Slowest relaxation of collisions that conserve two charges

N particles react by
A + C ⇌ 2B, k = 1 forward, 2 back
A + D ⇌ B + C, k = 4 forward, 2 back
A + F ⇌ B + E, k = 1 forward, 1 back
B + D ⇌ 2C, k = 4 forward, 1 back
B + F ⇌ C + E, k = 6 forward, 3 back
C + F ⇌ D + E, k = 2 forward, 4 back
at rates k·nn′/N, or k·n(n − 1)/N for like reactants. Bound the master equation's least nonzero decay rate Δ, over all compositions, as N → ∞.

All bounds are rounded outwards (lower ones down, upper ones up). The percentage width comes from the printed bounds.

Write dp/dt = −Hp/N. Detailed balance holds at A:B:C:D:E:F = 1:1:2:1:1:1, so H is similar to a sum of positive terms hᵢⱼ, one for each pair of particles. It conserves n(B) + 2n(C) + 3n(D) − n(E) and n(B) + 2n(C) + 3n(D) + n(F). Two particles: H = [[1,−4], [−1,4]] on AC,BB; H = [[4,−2], [−4,2]] on AD,BC; H = [[1,−1], [−1,1]] on AF,BE; H = [[4,−2], [−4,2]] on BD,CC; H = [[6,−3], [−6,3]] on BF,CE; H = [[2,−4], [−2,4]] on CF,DE; and H = 0 on any other pair. So a pair term has norm 9.

Upper bounds. The fractions obey a′ = −ac − 4ad − af + 2b² + 2bc + be, b′ = 2ac + 4ad + af − 4b² − 2bc − 4bd − be − 6bf + c² + 3ce, c′ = −ac + 4ad + 2b² − 2bc + 8bd + 6bf − 2c² − 3ce − 2cf + 4de, d′ = −4ad + 2bc − 4bd + c² + 2cf − 4de, e′ = af − be + 6bf − 3ce + 2cf − 4de, f′ = −af + be − 6bf + 3ce − 2cf + 4de. Near an equilibrium, linear observables are eigenfunctions up to an error of order 1/√N, so each nonzero eigenvalue x of the linearized dynamics is at least Δ. Among the species present, its matrix is minus the Jacobian. For absent species it is instead minus the rate matrix of one such particle in that background, which counts as lost when a reaction leaves two of them. A search for equilibria with low x gave these examples. By composition A:B:C:D:E:F,
1:0:0:0:0:0 has [[0,0,0,0,0,0], [0,0,0,0,0,0], [0,0,1,0,0,0], [0,0,0,4,0,0], [0,0,0,0,0,0], [0,0,0,0,0,1]], x³(x − 1)²(x − 4) = 0, so Δ ≤ 1.
0:0:0:0:1:0 has [[0,0,0,0,0,0], [0,1,0,0,0,0], [0,0,3,0,0,0], [0,0,0,4,0,0], [0,0,0,0,0,0], [0,0,0,0,0,0]], x³(x − 1)(x − 3)(x − 4) = 0, so Δ ≤ 1.
0:0:0:0:0:1 has [[1,0,0,0,0,0], [0,6,0,0,0,0], [0,0,2,0,0,0], [0,0,0,0,0,0], [0,0,0,0,0,0], [0,0,0,0,0,0]], x³(x − 1)(x − 2)(x − 6) = 0, so Δ ≤ 1.
1:0:0:0:1:0 has [[0,0,0,0,0,0], [0,1,0,0,0,−1], [0,0,4,0,0,0], [0,0,0,8,0,0], [0,0,0,0,0,0], [0,−1,0,0,0,1]]/2, x³(x − 1)(x − 2)(x − 4) = 0, so Δ ≤ 1.
0:0:0:0:3:2 has [[2,−3,0,0,0,0], [−2,15,−9,0,0,0], [0,−12,13,−12,0,0], [0,0,−4,12,0,0], [0,0,0,0,0,0], [0,0,0,0,0,0]]/5, x³(125x³ − 1050x² + 2245x − 924) = 0, so Δ ≤ 0.5386.
64:16:8:1:384:96 has [[108,−464,32,256,−16,64], [−116,1108,−1264,−192,−8,32], [4,−632,1472,−1920,20,−80], [4,−12,−240,1856,4,−16], [−96,−192,960,1536,44,−176], [96,192,−960,−1536,−44,176]]/569, so Δ ≤ 0.8501.

Lower bounds. H² sums products of pair terms that coincide (≥ 0), share one particle (T) or are disjoint (R ≥ 0). If T + tR ≥ κH for n particles and some fixed t, averaging over the n-subsets of N particles gives T + tR(n − 3)/(N − 3) ≥ κH(N − 2)/(n − 2). For large N the left side is at most H², so Δ ≥ κ/(n − 2). For n = 3, κ is the least generalized eigenvalue away from the zero mode. On the worst classes of connected states on which H acts, leaving out repeated spectra:
AAC,ABB: H = [[2,−4], [−2,4]], T = [[2,−4], [−2,4]], κ = 1
AAD,ABC,BBB: H = [[8,−2,0], [−8,3,−12], [0,−1,12]], T = [[32,−10,24], [−40,20,−120], [8,−10,96]], κ² − 12κ + 30 = 0, κ = 6 − √6
ABD,ACC,BBC: H = [[8,−2,−4], [−4,4,−4], [−4,−2,8]], T = [[40,−4,−32], [−8,10,−12], [−32,−6,44]], 3κ² − 26κ + 46 = 0, κ = (13 − √31)/3
ABF,ACE,BBE: H = [[7,−3,−2], [−6,4,−4], [−1,−1,6]], T = [[13,−4,−10], [−8,6,−8], [−5,−2,18]], 5κ² − 23κ + 23 = 0, κ = (23 − √69)/10
ACD,BBD,BCC: H = [[5,−4,−4], [−1,12,−2], [−4,−8,6]], T = [[16,−16,−12], [−4,96,−20], [−12,−80,32]], 7κ² − 80κ + 184 = 0, κ = (40 − 2√78)/7
ACF,ADE,BBF,BCE: H = [[4,−4,−4,−1], [−2,8,0,−2], [−1,0,16,−3], [−1,−4,−12,6]], T = [[10,−20,−48,12], [−10,32,32,−14], [−12,16,168,−38], [12,−28,−152,40]], 11κ³ − 170κ² + 564κ − 374 = 0, κ = 0.8863
ADD,BCD,CCC: H = [[8,−2,0], [−8,6,−6], [0,−4,6]], T = [[32,−16,12], [−64,40,−36], [32,−24,24]], κ² − 8κ + 8 = 0, κ = 4 − 2√2
ADF,BCF,BDE,CCE: H = [[5,−2,−1,0], [−4,10,−4,−6], [−1,−2,9,−2], [0,−6,−4,8]], T = [[8,−16,−4,14], [−32,74,−24,−46], [−4,−12,48,−10], [28,−46,−20,42]], 39κ³ − 491κ² + 1444κ + 340 = 0, κ = −0.2189
AFF,BEF,CEE: H = [[2,−1,0], [−2,7,−6], [0,−6,6]], T = [[2,−7,6], [−14,31,−24], [12,−24,18]], κ² − 4κ − 3 = 0, κ = 2 − √7
BDD,CCD: H = [[8,−2], [−8,2]], T = [[32,−8], [−32,8]], κ = 4
BFF,CEF,DEE: H = [[12,−3,0], [−12,5,−8], [0,−2,8]], T = [[72,−24,24], [−96,38,−56], [24,−14,32]], κ² − 10κ + 18 = 0, κ = 5 − √7
CFF,DEF: H = [[4,−4], [−4,4]], T = [[8,−8], [−8,8]], κ = 2
That proves nothing.
For n = 4, t = 1, κ is the least generalized eigenvalue away from the zero mode. On the worst classes of connected states on which H acts, leaving out repeated spectra:
ACFF,ADEF,BBFF,BCEF,BDEE,CCEE: H = [[7,−4,−4,−1,0,0], [−4,9,0,−2,−2,0], [−1,0,28,−3,0,0], [−2,−4,−24,14,−8,−12], [0,−1,0,−2,14,−2], [0,0,0,−6,−4,14]], T + R = [[38,−36,−96,1,16,12], [−36,57,64,−26,−26,28], [−24,16,624,−98,24,36], [2,−52,−784,259,−120,−212], [8,−13,48,−30,146,−20], [12,28,144,−106,−40,156]], κ = 0.8823
AEFF,BEEF,CEEE: H = [[2,−2,0], [−2,8,−9], [0,−6,9]], T + R = [[4,−16,18], [−16,64,−72], [12,−48,54]], κ(κ − 8) = 0, κ = 0
AFFF,BEFF,CEEF,DEEE: H = [[3,−1,0,0], [−3,13,−6,0], [0,−12,8,−12], [0,0,−2,12]], T + R = [[6,−14,6,0], [−42,134,−72,72], [36,−144,94,−168], [0,24,−28,96]], (κ − 6)(κ² − 13κ + 4) = 0, κ = (13 − 3√17)/2
That proves nothing.

Lower bounds on Δ as n grows. Knabe's version uses only the n-particle gap ε and the pair term's norm, and the other columns are κ/(n − 2):
n | largest matrix | gap ε of H ≥ | Knabe (ε − 9)/(n − 2) | t = 0 | t = 1 | t = 100 | seconds
3 | 4 | 2.376 | none | fails (≈ −0.65) | fails (≈ −0.65) | fails (≈ −0.65) | 0.04
4 | 6 | 3 | none | none | none | none | 0.07
5 | 9 | 3.521 | none | 0.188 | 0.188 | 0.188 | 0.3
7 | 18 | 4.639 | none | 0.339 | 0.339 | 0.339 | 0.7
10 | 40 | 6.235 | none | 0.408 | 0.408 | 0.408 | 2

So 0.408 ≤ Δ ≤ 0.5386, a width of 24% of the upper bound. A worst state (uncertified) at n = 10, t = 100 has mean composition 7:<1:2:1:47:43%, against 0:0:0:0:60:40% for the best equilibrium above.